Stretching zero-point energy of phosphetane

Consider the 7 bonds to hydrogen of phosphetane (SMILES C1CPC1), in one puckered conformation, leaving out all other motion: 1 is P–H (1.435 Å, a = 1.65 Å⁻¹); 2 and 3 are C–H (1.100 Å, a = 1.94 Å⁻¹); 4 and 5 are C–H (1.102 Å, a = 1.95 Å⁻¹); 6 is C–H (1.105 Å, a = 1.97 Å⁻¹); 7 is C–H (1.103 Å, a = 1.96 Å⁻¹). With Δrᵢ a bond's extension and aᵢ its Morse parameter, let xᵢ = aᵢΔrᵢ ∈ ℝ, pᵢ = −i∂/∂xᵢ and yᵢ = 1 − exp(−xᵢ). Wilson's kinetic matrix and B3LYP/def2-SVP force constants, rounded and without couplings under 0.4%, give symmetric matrices g and f. In cm⁻¹, H = p·gp + y·fy, with

p·gp = 47p₁² + 68.2(p₂² + p₃²) + 68.9(p₄² + p₅²) + 70.4p₆² + 69.7p₇² − 3.3(p₂p₄ + p₃p₅ + p₆p₇),
y·fy = 28900y₁² + 35600(y₂² + y₃²) + 34600(y₄² + y₅²) + 33100y₆² + 34100y₇² + 410(y₂y₄ + y₃y₅) + 500y₆y₇.

Bound its lowest eigenvalue E. All claims are about this model, not about experiment.

Bounds, including any figure marked "at least", are rounded outwards (lower ones down, upper ones up); within lower bounds, ε and d·η/2 are rounded up, and the bonds' energies down. The percentages below come from the printed numbers.

Uncoupled, each bond would be a Morse oscillator with energy √(gᵢᵢfᵢᵢ) − gᵢᵢ/4, in all 1153.7113 + 2·1541.1284 + 2·1526.7763 + 1508.9124 + 1524.2527 = 10322.6858. Since |2gᵢⱼpᵢpⱼ| ≤ ε(gᵢᵢpᵢ² + gⱼⱼpⱼ²) for ε = |gᵢⱼ|/√(gᵢᵢgⱼⱼ), and likewise for f, paying for the cross terms leaves the shares (1, 0.975, 0.975, 0.975, 0.975, 0.976, 0.976) of the gᵢᵢ and (1, 0.994, 0.994, 0.994, 0.994, 0.992, 0.992) of the fᵢᵢ. So E ≥ 1153.71 + 2·1517.33 + 2·1503.2 + 1484.86 + 1499.95 = 10179.58, and with one quantum in bond 1 the next level is at least 12416.5.

Completing a square with any vector field F(x) gives p·gp ≥ div F − F·g⁻¹F. Take F = N(y − η) for a matrix N with diagonal d, so that div F = Σdᵢ(1 − yᵢ), and put η = f⁻¹d/2. What remains is a quadratic form, and

E ≥ tr N − d·η/2 whenever f − Nᵀg⁻¹N ⪰ 0.

For N = diag(1165.4, 1543.8, 1543.8, 1529.7, 1529.7, 1513.9, 1529.1) that matrix has the pivots 3.04, 634, 634, 2.47, 2.47, 527, 4.43, and E ≥ 10355.4 − 112.85. The choice N = √(gf) makes the matrix vanish. Its trace is half the sum of the harmonic frequencies 2330.9, 3038.8, 3070.2, 3070.2, 3096.8, 3133.5, 3133.5, which before their rounding is at least 10436.9482. It has d = (1165.46, 1558.01, 1558.01, 1543.83, 1543.83, 1526.33, 1541.49) and η = (0.0202, 0.0218, 0.0218, 0.0222, 0.0222, 0.0229, 0.0224), whose unrounded values give d·η/2 ≤ 114.6447.

From above, take the product of exp(−bᵢ(1 − mᵢ)xᵢ + bᵢyᵢ), with b = (24.8, 22.85, 22.85, 22.41, 22.41, 21.68, 22.12) and means ⟨y⟩ = m = (0.0202, 0.0218, 0.0218, 0.0222, 0.0222, 0.0229, 0.0224). Its energy is 5104.47 (kinetic) + 5104.02 (variances) + 114.86 (m·fm). Ritz's method multiplies it by polynomials in y. Each distance below is to the best opposite bound, 10322.311600 or 10322.311601, relative to the anharmonic correction 114.6447.

method | bound | distance | time
N diagonal | ≥ 10242.55 | 70% | 30 ms
N on bonds that meet (13 entries) | ≥ 10322.3035 | 0.0071% | 30 ms
N full (49 entries) | ≥ 10322.3035 | 0.0071% | 10 ms
degree 0 (1 function) | ≤ 10323.4 | 0.95% | 30 ms
degree 2 (36 functions) | ≤ 10322.328 | 0.014% | 40 ms
degree 4 (330 functions) | ≤ 10322.311617 | 1.5×10⁻⁵% | 60 ms
degree 6 (1716 functions) | ≤ 10322.311601 | 8.7×10⁻⁷% | 80 ms

Temple's inequality, with the variance 0.001232 at degree 6 and the next level's bound 12416.5, gives E ≥ 10322.311600. That beats the full N. So 10322.311600 ≤ E ≤ 10322.311601 for phosphetane, and the uncoupled value is too high by at least 0.37.

Forcing some entries of N to zero, and maximizing its trace again, shows what the 5 kinds of pair with the largest |NᵢⱼNⱼᵢ| are worth; the loss is the fall in the lower bound. Couplings are relative to the geometric mean of the diagonal, and the correlation of the y's is the Ritz state's.

pairs | bonds | in g | in f | correlation | loss
(2,4) (3,5) | C–H, C–H | −0.024 | 0.006 | −0.015 | 55
(6,7) | C–H, C–H | −0.024 | 0.007 | −0.015 | 24
(1,2) (1,3) | P–H, C–H | 0 | 0 | 0.000 | <0.3
(1,4) (1,5) | P–H, C–H | 0 | 0 | 0.000 | <0.3
(1,6) | P–H, C–H | 0 | 0 | 0.000 | <0.3

For other masses, recalculate the full N, and the Ritz value at degree 6 with b and m adapted to the new g. A deuteron on bond 1 makes g₁₁ = 24.25 and 9999.6827 ≤ E ≤ 9999.6908. A deuteron on bond 2 makes g₂₂ = 36.75 and 9915.6022 ≤ E ≤ 9915.6108. A deuteron on bond 4 makes g₄₄ = 37.12 and 9919.3455 ≤ E ≤ 9919.3541. A deuteron on bond 6 makes g₆₆ = 37.97 and 9924.7670 ≤ E ≤ 9924.7755. A deuteron on bond 7 makes g₇₇ = 37.6 and 9920.7695 ≤ E ≤ 9920.7781. In this model deuterium therefore prefers bond 2 (C–H), by at least 3.7 cm⁻¹.

Gaps and ratios use the printed bounds unless stated. Intermediate decimals and uncertified values are each rounded from full precision. The final lower bound is from Temple's inequality.